Local energies of the spin-1 XXZ bond-alternating chain with single-ion anisotropy

Each cell n ∈ ℤ has spins aₙ and bₙ of length 1 (ħ = 1), and

H = Σₙ [−(aˣₙbˣₙ + aʸₙbʸₙ) − 1.5 aᶻₙbᶻₙ + bˣₙaˣₙ₊₁ + bʸₙaʸₙ₊₁ + 1.5 bᶻₙaᶻₙ₊₁ − 0.5 [(aᶻₙ)² + (bᶻₙ)²]].

Bound the ground-state energy per cell, e, by Barta's inequality with Jastrow functions.

Bounds are rounded outwards (lower ones down, upper ones and ⟨H⟩ up), but values after ≈ are rounded to the nearest. Gaps come from the printed bounds.

Turning a₁, b₁, a₃, b₃, … by π about z leaves no positive off-diagonal element. The ground state is then nonnegative, so for any ψ > 0, e is an average of the local energy Hψ/ψ per cell over configurations, and at least its minimum. For spins of length s and z component m, put ψ = φ Π √binomial(2s, s + m). A step from m to m ± 1 then contributes s ∓ m in place of a square root. A pattern lists the sites in the order a₁, b₁, a₂, … and repeats. In patterns, +, 0 and − are m = 1, 0 and −1.

For φ = 1 the local energy is −1 on ++, −2.5 on +0, −5 on +−, −2 on 00, −4.25 on ++0− and −6 on ++−−, and a search of all patterns finds nothing lower than −6.

For φ = Πₙ u^((aᶻₙ)² + (bᶻₙ)²), lowering aᶻₙ and raising bᶻₙ multiplies φ by u^(−2aᶻₙ + 2bᶻₙ + 2); lowering bᶻₙ and raising aᶻₙ₊₁, by u^(−2bᶻₙ + 2aᶻₙ₊₁ + 2) (with the values before the move).

pattern | local energy | at u = 3/2
++ | −1 | −1.0000
+0 | −2.5 | −2.5000
+− | −1 − 4u⁻² | −2.7778
00 | −2u² | −4.5000
++−− | −4 − 2u⁻² | −4.8889
+00− | −2.25 − u⁻² − 0.5u² | −3.8194

Each piece of the local energy depends on at most two consecutive spins, so a configuration is a path through overlapping words, and the lowest is a cycle. The table shows a few, including the lowest from a search of them all, the pattern ++−−, so e ≥ −44/9 ≈ −4.8889.

For φ = Πₙ u^((aᶻₙ)² + (bᶻₙ)²) v^(aᶻₙbᶻₙ) w^(bᶻₙaᶻₙ₊₁), lowering aᶻₙ and raising bᶻₙ multiplies φ by u^(−2aᶻₙ + 2bᶻₙ + 2) v^(aᶻₙ − bᶻₙ − 1) w^(−bᶻₙ₋₁ + aᶻₙ₊₁); lowering bᶻₙ and raising aᶻₙ₊₁, by u^(−2bᶻₙ + 2aᶻₙ₊₁ + 2) v^(−aᶻₙ + bᶻₙ₊₁) w^(bᶻₙ − aᶻₙ₊₁ − 1).

pattern | local energy | at u = 5/4, v = 5/3, w = 3/5
++ | −1 | −1.0000
+0 | −0.5 − w − v | −2.7667
+− | −1 − 2(u⁻²vw² + u⁻²v²w) | −3.9013
00 | −u²v⁻¹ − u²w⁻¹ | −3.5417
++−− | −4 − 2u⁻²v⁻²w | −4.2765
+00− | −1.25 − u⁻²w − w − 0.25(u²v⁻²w⁻¹ + u²v²w⁻¹) | −4.27682
+−−+ | 2 − 2u⁻²vw⁻² | −3.9259

With words of four spins, the search finds no cycle below the pattern +00−, so e ≥ −4.2769.

A matrix-product state of bond dimension 32 gives e ≤ −4.1948. Each row below optimizes one factor for every product of z components of its type and of even degree. Distances count places in the order above. The factors printed above were simplified, so a row of the same type can do better. A gap is the distance to −4.1948 as a fraction of that bound's depth below the infinite-temperature energy of −2/3.

products | factors | e ≥ | gap | some lowest patterns | ⟨H⟩ in ψ | time
one site | 2 | −4.829 | 18% | 00, ++−− | −2.363 | 0.01 s
pairs, distance ≤ 1 | 4 | −4.273 | 2.2% | ++−−, +−−+, 0+−0 | −3.405 | 0.01 s
pairs, distance ≤ 2 | 6 | −4.273 | 2.2% | ++−−, +−−+, 0+−0 | −3.438 | 0.01 s
pairs, distance ≤ 3 | 8 | −4.250 | 1.6% | ++−−, +−−+, +++−−−−+ | −3.642 | 0.1 s
degree ≤ 4, distance ≤ 1 | 6 | −4.242 | 1.3% | 00, ++−−, +−−+ | −3.521 | 0.02 s
degree ≤ 4, distance ≤ 2 | 16 | −4.228 | 0.94% | +−, 00, −+ | −3.668 | 0.04 s

So local energies and that state give −4.228 ≤ e ≤ −4.1948. The lower bound comes from the optimized factors of the row “degree ≤ 4, distance ≤ 2”, by a separate certificate that is not printed. For comparison, locally translation-invariant density matrices on six spins give e ≥ −4.1969 (1 s), a gap of 0.0021, which is 16 times narrower than the 0.0332 of local energies. Altogether, with those density matrices, −4.1969 ≤ e ≤ −4.1948.